A band-filling lower bound for the Hubbard model on the square lattice of columnar dimers at n = 3/4

Spin-½ electrons move on an infinite two-dimensional lattice with sites A and B in each cell. Each cell's bonds, with the far end's cell offset in brackets, are of three types:
  α (dimers): A–B, with t = 1
  β (between dimers): B–A(1,0), with t = 0.8
  γ (between dimers): A–A(0,1), B–B(0,1), with t = 0.8
Each site has four bonds.

  H = −Σ_bonds t T_ij + Σ_sites U d_i,

with T_ij = Σ_σ (c†_iσ c_jσ + h.c.), n_i = n_i↑ + n_i↓ and d_i = n_i↑ n_i↓. Here U = 8. There are n = 3/4 electrons per site, or 3/2 per cell, and e is the ground-state energy per site. How well does Pauli's principle for the Hubbard operators bound e?

Bounds are rounded outwards (lower ones down, upper ones up), and a tiny safety margin can shift even round values. Gaps and percentages come from the printed numbers.

All sites are equivalent, so a ground state averaged over lattice symmetries and spin rotations has ⟨n_iσ⟩ = 3/8. Split c_σ into ξ_σ = c_σ(1 − n_−σ) and η_σ = c_σ n_−σ. Their mean anticommutators are 5/8 and 3/8, with no cross term. On a site Σ_σ η†η = 2d and ξ†η = 0, so for any μ and λ, H − μN is a quadratic form in (ξ, η). Each level ε of the hopping matrix gives it the block [[ε − μ, ε − λ], [ε − λ, ε − μ + 4]]. Since 0 ≤ A†A ≤ {A, A†} for any sum A of these operators, the matching block of occupations lies between 0 and diag(5/8, 3/8). Its least energy f is the sum of the negative eigenvalues of that diagonal matrix times the form's block. They solve E² − τE + D = 0, with τ the product's trace and D its determinant. With both spins,
  e ≥ 0.75μ + 2 avg f(ε),
where avg is the mean over the levels.

At wave vector k the levels solve ε² + (3.2 cos k₂)ε − 0.36 − 1.6 cos k₁ + 1.28 cos 2k₂ = 0. Let w sum the products of t over the walks of j steps from A to each site. By j:
    1: 1 on B; 0.8 on B(−1,0), A(0,−1), A(0,1). Σw² = 2.92.
    2: 2.92 on A; 1.6 on B(0,−1), B(0,1); 1.28 on B(−1,−1), B(−1,1); 0.8 on A(−1,0), A(1,0); 0.64 on A(0,−2), A(0,2). Σw² = 19.0224.
    3: 6.12 on B; 5.472 on A(0,−1), A(0,1); 5.184 on B(−1,0); 1.92 on A(−1,−1), A(−1,1), B(0,−2), B(0,2), A(1,−1), A(1,1); 1.536 on B(−1,−2), B(−1,2); 0.8 on B(1,0); 0.64 on B(−2,0); 0.512 on A(0,−3), A(0,3). Σw² ≈ 152.62.
    4: 19.0224 on A; 13.44 on B(0,−1), B(0,1); 11.6736 on B(−1,−1), B(−1,1); 8.768 on A(−1,0), A(1,0); 7.936 on A(0,−2), A(0,2); 3.072 on 4 sites; 2.56 on B(1,−1), B(1,1); 2.048 on 4 sites; 1.6384 on B(−1,−3), B(−1,3); 0.64 on A(−2,0), A(2,0); 0.4096 on A(0,−4), A(0,4). Σw² ≈ 1349.5.
The moment M_j = avg ε^j is (−1)^j w at the start, and M_2j = Σw². So M_2 = 2.92, M_4 = 19.0224, M_6 ≈ 152.62 and M_8 ≈ 1349.5, and odd ones vanish. Numbers marked ≈ are rounded from exact fractions, which the later steps use.

A site's |t| add up to 3.4, so x = ε/3.4 lies in [−1, 1], and any polynomial p(x) ≤ f there gives a bound. It suffices that p ≤ 0, p ≤ τ and p² − τp + D ≥ 0, which exact root isolation confirms. The mean of x^j is M_j/3.4^j, shown rounded where it is long.
  μ = 0.2, λ = −1: τ = ε + 1.3, D = 0.375ε − 0.4125, p = −1.35x² + 1.243x − 0.287, and 0.15 + 2(−0.287 − 1.35 × 73/289) gives e ≥ −1.1061.
  μ = 0.1, λ = −1: τ = ε + 1.4, D = 0.421875ε − 417/1280, p = 0.565x⁴ + 0.202x³ − 1.687x² + 1.129x − 0.21, and 0.075 + 2(−0.21 − 1.687 × 73/289 + 0.565 × 0.14235) gives e ≥ −1.0365.
  μ = 0.1, λ = −1: τ = ε + 1.4, D = 0.421875ε − 417/1280, p = −0.381x⁶ − 0.073x⁵ + 1.018x⁴ + 0.296x³ − 1.77x² + 1.114x − 0.208, and 0.075 + 2(−0.208 − 1.77 × 73/289 + 1.018 × 0.14235 − 0.381 × 0.098799) gives e ≥ −1.0207.
For the last, with each entry rounded from its exact value:
ε | τ | D | roots | f | p
−3.4 | −2.000 | −1.760 | −2.661, 0.661 | −2.661 | −2.678
−2.55 | −1.150 | −1.402 | −1.891, 0.741 | −1.891 | −1.892
−1.7 | −0.300 | −1.043 | −1.182, 0.882 | −1.182 | −1.185
−0.85 | 0.550 | −0.684 | −0.597, 1.147 | −0.597 | −0.598
0 | 1.400 | −0.326 | −0.203, 1.603 | −0.203 | −0.208
0.85 | 2.250 | 0.033 | 0.015, 2.235 | 0 | −0.032
1.7 | 3.100 | 0.391 | 0.132, 2.968 | 0 | −0.001
2.55 | 3.950 | 0.750 | 0.200, 3.750 | 0 | −0.006
3.4 | 4.800 | 1.109 | 0.243, 4.557 | 0 | −0.004

Upper bounds come from trial states. Uncorrelated sites, filled at random so as to minimize just the on-site terms, have energy 0. A Hartree–Fock state in a doubled cell (local spins up to 0.44, a net spin of 0.13 per site, densities that differ by up to 0.30 on equivalent sites) gives e ≤ −0.5935. Separate strips holding 7/8 of the bonds, in matrix-product states of bond dimension 120, give e ≤ −0.7084. A gap is the distance from a lower bound to −0.7084, relative to the energy 0.7084 gained over the uncorrelated sites.

Higher degrees use longer walks:
highest degree allowed | μ | λ | lower bound | gap | seconds
2 | 0.2 | −1 | −1.1061 | 56% | 0.2
4 | 0.1 | −1 | −1.0365 | 46% | 0.1
6 | 0.1 | −1 | −1.0207 | 44% | 0.1
8 | 0.05 | −0.97 | −1.0164 | 43% | 0.1
12 | 0.06 | −0.94 | −1.0105 | 43% | 0.2
16 | 0.04 | −0.93 | −1.0074 | 42% | 0.3
24 | 0.03 | −0.93 | −1.0050 | 42% | 0.5

Bounding the two parts of H separately gives −1.3425 for the free band (at degree 24) and 0 for the on-site term, a gap of 90%. The table's last row closes 53% of that. With λ = μ, so that no multiple of ξ†η = 0 is added to H − μ Σ c†c, degree 24 gives −1.1321 in place of −1.0050.

Anderson's bound instead spreads one cell of H − μN over equivalent terms of an operator h on the sites A00 B00 A01 B01 A10 A11, numbered from 1, and takes its lowest level over all particle numbers. Sites are named by position, so B10 is site B of cell (1,0). The best weights, at μ = 1.49, round to
  h = −(T_12 + T_34)/2 − 0.8(T_25 + T_46)/2 − 0.45 T_13 − 0.83 T_24 − 0.32 T_56 + 4.41(d_1 + d_3)/2 + 8.31(d_2 + d_4)/2 + 3.28(d_5 + d_6)/2 − 0.79(n_1 + n_3)/2 − 1.55(n_2 + n_4)/2 − 0.64(n_5 + n_6)/2.
With 0, 1, 2, … electrons the lowest levels are about 0.00, −1.95, −3.35, −3.98, −4.363, −4.356, −4.362, −3.12, −1.60, 0.11, 2.17, 5.65, 10.04. The proved minimum gives e ≥ [−4.3631 + 1.49 × 1.5]/2 ≥ −1.0641. A separate certificate, not shown, has less rounded coefficients, and its own minimum over all particle numbers gives −1.0640.
Below, n varies, and new upper bounds are from mean-field states.
n | separate parts | degree 24 | cluster | upper bound
1/4 | −0.6989 | −0.6829 | −0.7978 | −0.5711
1/2 | −1.1294 | −1.0122 | −1.1968 | −0.7427
3/4 | −1.3425 | −1.0050 | −1.0640 | −0.7084
1 | −1.4029 | −0.5669 | −0.6632 | −0.3464
The cluster never beats the degree-24 bound here.

Result: −1.0050 ≤ e ≤ −0.7084, a gap of 42%. The lower bound comes from band filling at degree 24, by a separate certificate that is not shown. The best mean-field energy found, −0.5935, is too high by 0.1149 to 0.4115.